Weighted cluster bounds for the depleted Kondo model on a branched chain with four sites per cell at n = 1/4

Spin-½ electrons move on an infinite one-dimensional lattice with sites A, B, C and D in each cell. Each site i of kind B also has a localized spin ½, labelled i′. Each cell's bonds, with the far end's cell offset in brackets, are of two types:
  α: A–B, B–C
  β: B–D, B–D(1)
Coordination numbers are 1 for A and C, 4 for B, and 2 for D.

  H = −Σ_bonds t T_ij + Σ_sites J_K S_i·S_i′,

with T_ij = Σ_σ (c†_iσ c_jσ + h.c.), n_i = n_i↑ + n_i↓ and S_i the spin at i. Here t = 1; J_K = 0 on A, C and D; J_K = 4 on B. There are n = 1/4 electrons per site, or 1 per cell, and e is the ground-state energy per site. How well do clusters of 2 to 6 sites, and stars, bound e from below?

Bounds are rounded outwards (lower ones down, upper ones up), and levels are rounded down unless marked “about”. Unless stated otherwise, gaps and percentages come from the printed numbers.

Single bonds. Sharing each site's terms equally among its bonds writes H − μ Σ n_i, with μ = −4, as a sum of two-site operators h.
  α, 2 per cell (1 = A, 2 = B): h = −T_12 + S_2·S_2′ + 4 n_1 + n_2. With N = 0 to 4 electrons the lowest levels are 0, 0, 1.3850, 7.125 − 0.125√145 ≥ 5.6198 and 10.
  β, 2 per cell (1 = B, 2 = D): h = −T_12 + S_1·S_1′ + n_1 + 2 n_2. The levels are 0, 1.125 − 0.125√113 ≥ −0.2038, 0.7209, 4.125 − 0.125√65 ≥ 3.1172 and 6.
A cell has ⟨Σ n_i⟩ = 1, so e ≥ [2 × (0) + 2 × (−0.2038) − 4]/4 = −1.1019.

Stars. Give each site its own terms, with μ = −2, and half of each of its bonds. Its neighbours then enter through a single orbital 2, with hopping ½√(Σt²).
  A and C: Σt² = 1², so h = −0.5 T_12 + 2 n_1, with lowest levels 0, 1 − 0.5√5 ≥ −0.1181, 2 − √5 ≥ −0.2361, 3 − 0.5√5 ≥ 1.8819 and 4 for N = 0 to 4.
  B: Σt² = 4 × 1², so h = −T_12 + 4 S_1·S_1′ + 2 n_1, with lowest levels 0, −0.5 − 0.5√5 ≥ −1.6181, 0.5 − 0.5√17 ≥ −1.5616, 1.5 − 0.5√29 ≥ −1.1926 and 4 for N = 0 to 4.
  D: Σt² = 2 × 1², so h = −√0.5 T_12 + 2 n_1, with lowest levels 0, 1 − 0.5√6 ≥ −0.2248, 2 − √6 ≥ −0.4495, 3 − 0.5√6 ≥ 1.7752 and 4 for N = 0 to 4.
So e ≥ [2 × (−0.2361) − 1.6181 − 0.4495 − 2]/4 ≥ −1.1350.

Upper bounds come from trial states. Uncorrelated sites, filled at random so as to minimize just the on-site terms, have energy −0.75. A Fermi sea among frozen local spins (hardly any net spin) gives e ≤ −0.66052. A matrix-product state of bond dimension 16 gives e ≤ −0.99990. A gap is the distance from a lower bound to −0.99990, relative to the energy −0.75 + 0.99990 = 0.24990 gained over the uncorrelated sites.

Anderson's clusters. Averaging a ground state over the lattice's symmetries keeps its energy and gives equivalent terms equal means. The equivalent sites are A ~ C. So if a cluster operator h has the same total coefficient, for each type of term, as one cell of H − μ Σ n_i, then 4e − μ = ⟨h⟩, which is at least the lowest level λ of h over all sectors of particle number and Sᶻ. Each bound has its own best μ, and a cluster's means refer to a mixture of the lowest states of h with the right density. The table gives the lower bound on e when each total is shared equally, and when the shares are optimized. Sites are named by position, so B1 is site B of cell 1.
row | sites | shape | bonds | largest sector | equal weights | optimized | gap | seconds
(a) | A0 B0 D0 | path | 1α 1β | 18 | −1.09308 | −1.09308 | 37% | <0.1
(b) | A0 B0 C0 D0 | star | 2α 1β | 52 | −1.09308 | −1.09308 | 37% | <0.1
(c) | A0 B0 B1 D1 | path | 1α 2β | 104 | −1.01768 | −1.00962 | 3.9% | <0.1
(d) | A0 B0 C0 D0 D1 | star | 2α 2β | 200 | −1.01131 | −1.01131 | 4.6% | <0.1
(e) | A0 B0 C0 A1 B1 D1 | tree | 3α 2β | 1250 | −1.00659 | −1.00629 | 2.6% | 0.5
(f) | A0 B0 C0 D0 B1 D1 | tree | 2α 3β | 1250 | −1.02977 | −1.00096 | 0.42% | 1
With equal weights (f) loses to some smaller cluster.

Number the sites as listed, from 1. Row (c) has bonds α 12, β 24 34. Its optimized weights, at μ = −3.78, round to
  h = −2 T_12 − 1.01 T_24 − 0.99 T_34 + 2.02 S_2·S_2′ + 1.98 S_3·S_3′ + 7.56 n_1 + 2.14 n_2 + 1.64 n_3 + 3.78 n_4.
With 0, 1, 2, … electrons the lowest levels are about 0.00, −0.260, −0.258, 1.96, 4.75, 9.02, 13.73, 21.80, 30.24. The proved minimum gives e ≥ [−0.25996 − 3.78]/4 = −1.00999. A separate certificate, not shown, has less rounded coefficients, and its own minimum over all particle numbers gives −1.00962.

Row (e) has bonds α 12 23 45, β 26 56. Its optimized weights, at μ = −3.77, round to
  h = −1.33(T_12 + T_23)/2 − 0.67 T_45 − 1.01 T_26 − 0.99 T_56 + 2.05 S_2·S_2′ + 1.95 S_5·S_5′ + 4.99(n_1 + n_3)/2 + 2.55 n_4 + 1.97 n_2 + 1.8 n_5 + 3.77 n_6.
The levels are about 0.00, −0.255, −0.255, 1.66, 3.83, 6.32, 8.82, 11.41, 14.05, 17.07, 20.62, 25.12, 30.16. The proved minimum gives e ≥ [−0.25525 − 3.77]/4 ≥ −1.00632. A separate certificate with less rounded coefficients gives −1.00629.

Row (f) has bonds α 12 23, β 24 26 56. In its certificate, at μ = −1.719, h is the sum over rows of the coefficient times the average of the operators.
operators | equal share | mean at equal shares (uncertified) | optimized coefficient, rounded
T_ij on β bonds, total −2:
  T_24 | 1/3 | 0.45 | −0.58
  T_26 | 1/3 | 0.46 | −1
  T_56 | 1/3 | 0.61 | −0.42
S_i·S_i′ on B, total 4:
  S_2·S_2′ | 1/2 | −0.58 | 4
  S_5·S_5′ | 1/2 | −0.59 | 0
n_i on B, total 1.719:
  n_2 | 1/2 | 0.79 | 1.616
  n_5 | 1/2 | 0.79 | 0.103
n_i on D, total 1.719:
  n_4 | 1/2 | 0.06 | 0
  n_6 | 1/2 | 0.18 | 1.719
The terms that leave no choice add −2(T_12 + T_23)/2 + 3.438(n_1 + n_3)/2.
The levels are about 0.00, −2.285, −2.285, −2.285, −2.284, −2.257, −0.91, 0.81, 2.53, 4.31, 6.11, 8.27, 13.75. The proved minimum gives e ≥ [−2.28514 − 1.719]/4 ≥ −1.00104. A separate certificate with less rounded coefficients gives −1.00096. Equal weights let ⟨T_56⟩ exceed ⟨T_24⟩ by 0.16, and the optimum brings both to about 0.41.

Reweighting (f) gains 0.02881, or 96% of its gap at equal weights. By the unrounded bounds of separate runs, reweighting only n_i gives 43% of that gain, only T_ij gives 15% and only S_i·S_i′ gives under 1%. Reweighting all but n_i gives 51%, all but T_ij gives 62% and all but S_i·S_i′ gives 92%.

Result: −1.00096 ≤ e ≤ −0.99990, a gap of 0.42%. The lower bound comes from the separate certificate for row (f).